Two-electron density-matrix bounds for CH₃S with C–H1 and C–H3 at 1.9 Å, (5e, 5o)

The model geometry is Cs, with these bond lengths in Å: C–S 1.79; C–H1, C–H3 1.10; C–H2 1.10. Angles: H1–C–H2 108°, H1–C–H3 110°, H2–C–S 107°. From there C–H1 and C–H3 are set to 1.9 Å, the pieces moving rigidly. H is the Coulomb Hamiltonian of 5 electrons in the 5 natural orbitals of a ²A′ CASSCF/cc-pVDZ solution, with 10 inner orbitals (8 a′, 2 a″) kept full. This finite model is defined by its integrals in double precision, and its lower bounds say nothing about the continuum.

Orbitals (Cs labels; main atomic weights):
1 (a′): σ(C–H1, C–H3); H1/H3 1s 39%, C 2p 39%
2 (a″): σ(C–H1, C–H3); H1/H3 1s 58%, C 2p 40%
3 (a′): S 3p
4 (a′): σ*(C–H1, C–H3); H1/H3 1s 55%, C 2p 26%
5 (a″): σ*(C–H1, C–H3); C 2p 54%, H1/H3 1s 42%

The determinant Φ with occupations |22100⟩ and unpaired spins up lies at −436.8465 hartree. E is H's lowest doublet eigenvalue, in millihartree (mEh) from there, and −E will be called the correlation energy. How closely does each positivity condition bound E, and what does it forbid?

Energy bounds are rounded outwards (lower ones down, upper ones up). The gaps and percentages that follow come from the printed numbers, and are rounded down where marked ≥.

⟨H⟩ is linear in the one- and two-electron density matrices (the moments), so its minimum under conditions that every state obeys is a lower bound, here certified in interval arithmetic. The minimizing moments are called the optimum. With annihilators a, occupations n = a†a and their total N, ⟨B†B⟩ ≥ 0 for any linear combination B of monomials aa (D), a†a† (Q) or a†a (G). For aaa (T1) or a†aa (T2), the three-electron terms cancel in ⟨B†B + BB†⟩ ≥ 0. With S_z = S = 1/2, the sum rules are ⟨X(N↑ − 3)⟩ = ⟨X(N↓ − 2)⟩ = ⟨XS₊⟩ = 0 for X = 1 or a†a. They fix 3 ↑↑, 6 ↑↓ and 1 ↓↓ electron pairs, and 1, 6 and 3 hole pairs. The 249 distinct moments fill blocks of these sizes.
operators | A′ | A″
D, Q, ΔS_z = 0 | 13 | 12
D, Q, ΔS_z = ±1 | 4 | 6
G, ΔS_z = 0 | 26 | 24
G, ΔS_z = ±1 | 13 | 12
T1, ΔS_z = ±1/2 | 24 | 26
T1, ΔS_z = ±3/2 | 4 | 6
T2, ΔS_z = ±1/2 | 87 | 88
T2, ΔS_z = ±3/2 | 24 | 26

H couples Φ by V = 165 mEh to a function with occupations |11111⟩ that lies Δ = 783 above it, so those two alone reach about Δ/2 − √(V² + Δ²/4) = −33. Full CI (39 ²A′ functions) gives a state Ψ with the leading weights |22100⟩ 0.832, |11111⟩ 0.064, |20120⟩ 0.028, |02120⟩ 0.025, |20102⟩ 0.024, |00122⟩ 0.0056 and occupations 1.857, 1.803, 1.000, 0.198, 0.142. Ψ proves E ≤ −106.8036 and is numerically exact, so a lower bound's gap to that is its own slack. Among cheaper upper bounds, CISD (24 functions) gives −98.3 and CISDT (36 functions) gives −99.9, with excitations counted by orbital occupations.

In the ladder, Pauli caps each spin orbital at one electron. An eigenvalue is the least value of a condition's mean square over B with coefficients of norm 1, and the last column has those below −10⁻⁵ of the next two conditions, at each optimum.
conditions | E ≥ | gap | gap over −E | seconds | eigenvalues
D | −709 | 602.1964 | 564% | 0.02 | Q −1.4, G −3.7
D+Pauli | −574 | 467.1964 | 437% | 0.02 | Q −0.89, G −2.4
DQ | −213.5 | 106.6964 | 99.9% | 0.03 | G −0.67, T1 −0.33
DG | −110.95 | 4.1464 | 3.9% | 0.05 | Q −0.045, T1 −0.046
DQG | −109.51 | 2.7064 | 2.5% | 0.06 | T1 −0.011, T2 −0.017
DQG+T1 | −107.143 | 0.3394 | 0.32% | 0.09 | T2 −0.00083
DQG+T2 | −106.8812 | 0.0776 | 0.073% | 0.4 | T1 −0.00007
DQG+T1+T2 | −106.8647 | 0.0611 | 0.057% | 0.4 | –

D alone lets orbital 2 [σ(C–H1, C–H3)] hold 2.37 electrons, and Pauli closes 22% of the D gap.

The D+Pauli optimum violates Q, for example on orbitals 1, 2 [σ(C–H1, C–H3)]. Take B₁ = a†₂↑a†₂↓ and B₂ = a†₁↑a†₁↓.
rounded mean of | Ψ | D+Pauli
B₁†B₁ = (1−n₂↑)(1−n₂↓) = 1 − n₂↑ − n₂↓ + n₂↑n₂↓ | 0.063 | 0.477
B₂†B₂ = (1−n₁↑)(1−n₁↓) = 1 − n₁↑ − n₁↓ + n₁↑n₁↓ | 0.035 | 0.302
B₁†B₂ = a₂↓a₂↑a†₁↑a†₁↓ = a†₁↑a†₁↓a₂↓a₂↑ | 0.036 | −1.249
In the last column the cross term's size exceeds the Cauchy–Schwarz limit √(0.477×0.302) = 0.380. For B = B₁ + B₂, ⟨B†B⟩ = 0.477 + 0.302 − 2×1.249 = −1.719, against 0.170 in Ψ. In all, Q closes 77% of the D+Pauli gap. Imposing this 2×2 block alone gives E ≥ −496, or 22% of the gain from Q. All of Q on these 2 orbitals gives E ≥ −423, or 42% of that gain.

The DQ optimum violates G, for example on orbitals 4, 5 [σ*(C–H1, C–H3)]. Take B₁ = a†₄↑a₅↑ and B₂ = a†₅↓a₄↓.
rounded mean of | Ψ | DQ
B₁†B₁ = (1−n₄↑)n₅↑ = n₅↑ − n₄↑n₅↑ | 0.064 | 0.008
B₂†B₂ = n₄↓(1−n₅↓) = n₄↓ − n₄↓n₅↓ | 0.088 | 0.003
B₁†B₂ = a†₅↑a₄↑a†₅↓a₄↓ = a†₅↑a†₅↓a₄↓a₄↑ | 0.036 | −0.093
In the last column the cross term's size exceeds the Cauchy–Schwarz limit √(0.008×0.003) = 0.005. For B = B₁ + B₂, ⟨B†B⟩ = 0.008 + 0.003 − 2×0.093 = −0.175, against 0.224 in Ψ. In all, G closes 97% of the DQ gap. Imposing this 2×2 block alone gives E ≥ −211.9, or 1.5% of the gain from G. All of G on these 2 orbitals gives E ≥ −210.9, or 2.5% of that gain.

The DG optimum violates Q, for example on orbitals 1 [σ(C–H1, C–H3)] and 4 [σ*(C–H1, C–H3)]. Take B₁ = a†₄↑a†₄↓ and B₂ = a†₁↑a†₁↓.
rounded mean of | Ψ | DG
B₁†B₁ = (1−n₄↑)(1−n₄↓) = 1 − n₄↑ − n₄↓ + n₄↑n₄↓ | 0.863 | 0.864
B₂†B₂ = (1−n₁↑)(1−n₁↓) = 1 − n₁↑ − n₁↓ + n₁↑n₁↓ | 0.035 | 0.023
B₁†B₂ = a₄↓a₄↑a†₁↑a†₁↓ = a†₁↑a†₁↓a₄↓a₄↑ | −0.157 | −0.185
In the last column the cross term's size exceeds the Cauchy–Schwarz limit √(0.864×0.023) = 0.141. For B = B₁ + 4B₂, ⟨B†B⟩ = 0.864 + 16×0.023 − 8×0.185 = −0.248, against 0.167 in Ψ. In all, Q closes 35% of the DG gap. Imposing this 2×2 block alone gives E ≥ −110.75, or 14% of the gain from Q. All of Q on these 2 orbitals gives E ≥ −110.52, or 30% of that gain.

The DQG optimum violates T1, for example on orbitals 1, 2 [σ(C–H1, C–H3)] and 5 [σ*(C–H1, C–H3)]. For B = a₅↑a₂↓a₁↓ (braces are anticommutators), {B†, B} = n₁↓n₂↓n₅↑ + (1−n₁↓)(1−n₂↓)(1−n₅↑) = 1 − n₁↓ − n₂↓ − n₅↑ + n₁↓n₂↓ + n₁↓n₅↑ + n₂↓n₅↑ has the mean 0.001 in Ψ, but −0.004 in that optimum. In all, T1 closes 87% of the DQG gap. Imposing this inequality alone gives E ≥ −109.49, or 0.8% of the gain from T1. All of T1 on these 3 orbitals gives E ≥ −109.45, or 2.5% of that gain.

The DQG optimum violates T2, for example on orbitals 1, 2 [σ(C–H1, C–H3)] and 4, 5 [σ*(C–H1, C–H3)]. Take B₁ = a†₄↓a₅↑a₁↓ and B₂ = a†₅↓a₅↑a₂↓.
rounded mean of | Ψ | DQG
{B₁†, B₁} = n₁↓(1−n₄↓)n₅↑ + (1−n₁↓)n₄↓(1−n₅↑) = n₄↓ − n₁↓n₄↓ + n₁↓n₅↑ − n₄↓n₅↑ | 0.0547 | 0.0615
{B₂†, B₂} = n₂↓n₅↑(1−n₅↓) + (1−n₂↓)(1−n₅↑)n₅↓ | 0.0390 | 0.0344
{B₁†, B₂} = −[n₅↑ + (1−n₅↑)]a†₁↓a†₅↓a₄↓a₂↓ = −a†₁↓a†₅↓a₄↓a₂↓ | 0.0432 | 0.0501
In the last column the cross term's size exceeds the Cauchy–Schwarz limit √(0.0615×0.0344) = 0.0460. For B = 2B₁ − 3B₂, ⟨B†B + BB†⟩ = 4×0.0615 + 9×0.0344 − 12×0.0501 = −0.0456, against 0.0514 in Ψ. In all, T2 closes 97% of the DQG gap. Imposing this 2×2 block alone gives E ≥ −109.48, or 1.1% of the gain from T2. All of T2 on these 4 orbitals gives E ≥ −108.443, or 41% of that gain.

T2 closes 82% of the DQG+T1 gap. Its eigenvalue −0.00083 at that optimum belongs to B = 0.43 n₅↓a₂↓ + 0.32 n₅↑a₂↓ + 0.27 a†₄↓a₅↓a₁↓ − 0.24 a†₁↑a₂↑a₁↓ + 0.24 n₄↑a₂↓ + …

The optima's moments, here and above, are uncertified. In this selection, n with no arrow counts both spins, and S is an orbital's spin.
rounded mean of | Ψ | DQG+T1+T2 | DQG+T1 | DQG | DQ
n₁ | 1.857 | 1.856 | 1.856 | 1.848 | 1.642
n₂ | 1.803 | 1.803 | 1.802 | 1.801 | 1.628
n₃ | 1.000 | 1.000 | 1.001 | 0.999 | 0.996
n₄ | 0.198 | 0.198 | 0.198 | 0.202 | 0.362
n₅ | 0.142 | 0.143 | 0.143 | 0.149 | 0.372
a†₄↑a†₄↓a₁↓a₁↑ | −0.157 | −0.158 | −0.159 | −0.181 | −0.388
a†₄↑a†₄↓a₂↓a₂↑ | −0.156 | −0.154 | −0.154 | −0.145 | 0.103
a†₅↑a†₅↓a₂↓a₂↑ | −0.156 | −0.156 | −0.157 | −0.177 | −0.406
S₄·S₅ | −0.050 | −0.050 | −0.051 | −0.049 | 0.057
S₁·S₂ | −0.049 | −0.049 | −0.050 | −0.045 | 0.057

So −106.8647 ≤ E ≤ −106.8036. CISD provably holds at least 98.3/109.51 ≥ 89.7% of the correlation energy by DQG, and 98.3/106.8647 ≥ 91.9% by DQG+T1+T2.